Two-sided bounds on the π ionization energies of CH₂CHCHS

C₃H₄S is the planar all-trans zigzag CH₂–CH–CH–S, numbered 1 to 4 in that order. Its chain bonds lie in the yz plane at ±30° to +y, with the even atoms towards +z, and all its angles are 120°. It has C1–C2 = 1.35, C2–C3 = 1.45, C3–S4 = 1.64 and C–H = 1.09 Å. Ĥ is the Coulomb Hamiltonian of 4 π electrons (34 more are frozen) in 4 orbitals: π₁² π₂² of Hartree–Fock (RHF) in cc-pVDZ, and the 2 virtual π combinations closest to the STO-3G space. Its rounded integrals define a finite-basis problem, not the continuum one. Energies are in eV, with totals counted from E(RHF) = −513.427 Eh. The Fock levels are π₁ −12.67 (33% on C2), π₂ −9.47 (45% on S4), π₃ 3.15 (38% on C3) and π₄ 8.76 (46% on C2). Percentages are uncertified weights of orbitals on atoms and, below, of vectors in excitations i → a of the RHF determinant (only the largest are listed).

ψ is the lowest of 20 ¹A′ states (in Cs). Bound the vertical ionization energies I₁ ≤ I₂ ≤ …, counted within each symmetry, to ²A″ states of C₃H₄S⁺ in the same orbitals, with trial spaces of up to n + 1 holes and n particles (1h, 2h1p, …) and sharp floors under higher levels. Bounds are rounded outwards. Widths are taken from the printed bounds; other table entries, intermediate steps and diagnostics use unrounded values.

As exceptions, the intervals for I + ε and comparisons between bounds come from the printed numbers. In the tables, the Ritz value θ₁ is an upper bound, and so is rounded up.

A converged Temple bound fixes ψ's energy at −1.3013. Counted from there, Ritz values θ_j are upper bounds on I_j. Let W be the Gram matrix of their residuals, with W₁₁ = σ₁². Let β_m be level m + 1, rounded down after an untimed diagonalization and proved by a Cholesky factorization, so that I_(m+1) ≥ β_m. If θ_m < β_m, the eigenvalues of the m×m matrix θ_j δ_jk − W_jk/√((β_m − θ_j)(β_m − θ_k)) are lower bounds on I₁ to I_m (Lehmann; Temple for m = 1).

²A″ has 20 states, beginning with 93% π₂ hole, 75% π₁ hole, 63% π₂² → π₃ and 52% π₂² → π₄, and β₁ = 12.23, β₂ = 15.42 and β₃ = 17.84. The bare π₂ hole has θ = 9.475 + 1.301, and 29% of its variance is from 2h1p terms; its largest part is 27% π₁ π₂ → π₃. At 2h1p, θ₁ = 10.297, θ₂ = 12.754, W₁₁ = 10.61, W₂₂ = 8.236 and |W₁₂| = 0.3272. Temple gives I₁ ≥ 10.297 − 10.61/(12.23 − 10.297) ≈ 4.80. For m = 2 the diagonal is 10.297 − 10.61/5.123 = 8.23 and 12.754 − 8.236/2.666 = 9.66, and the coupling 0.3272/√(5.123×2.666) = 0.0885, so I₁ ≥ 8.22 and I₂ ≥ 9.67.
space | size | ms | θ₁ | σ₁ | I₁ ≥ (m = 1) | I₁ ≥ (m = 2) | I₁ ≥ (m = 3) | I₂ without β₁
1h | 2 | 0.7 | 10.78 | 4.06 | −0.58 | 1.95 | – | [7.25, 13.97]
2h1p | 10 | 0.6 | 10.30 | 3.26 | 4.80 | 8.22 | 8.82 | [9.67, 12.76]
3h2p | 18 | 0.6 | 9.7845 | 0.136 | 9.7768 | 9.7811 | 9.7818 | [12.204, 12.237]
At 2h1p, m = 3 is 3.7 times as tight as Temple.

The best bounds, including those from β, compare with Koopmans' theorem (ε is the Fock level, as rounded) as follows, for the distinct tabulated levels enclosed to within 2 eV:
state | largest part | I | width/I | Koopmans' −ε | I + ε
1 ²A″ | 93% π₂ hole | [9.7818, 9.7845] | 0.028% | 9.47 | [0.3118, 0.3145]
2 ²A″ | 75% π₁ hole | [12.23, 12.237] | 0.057% | 12.67 | [−0.440, −0.433]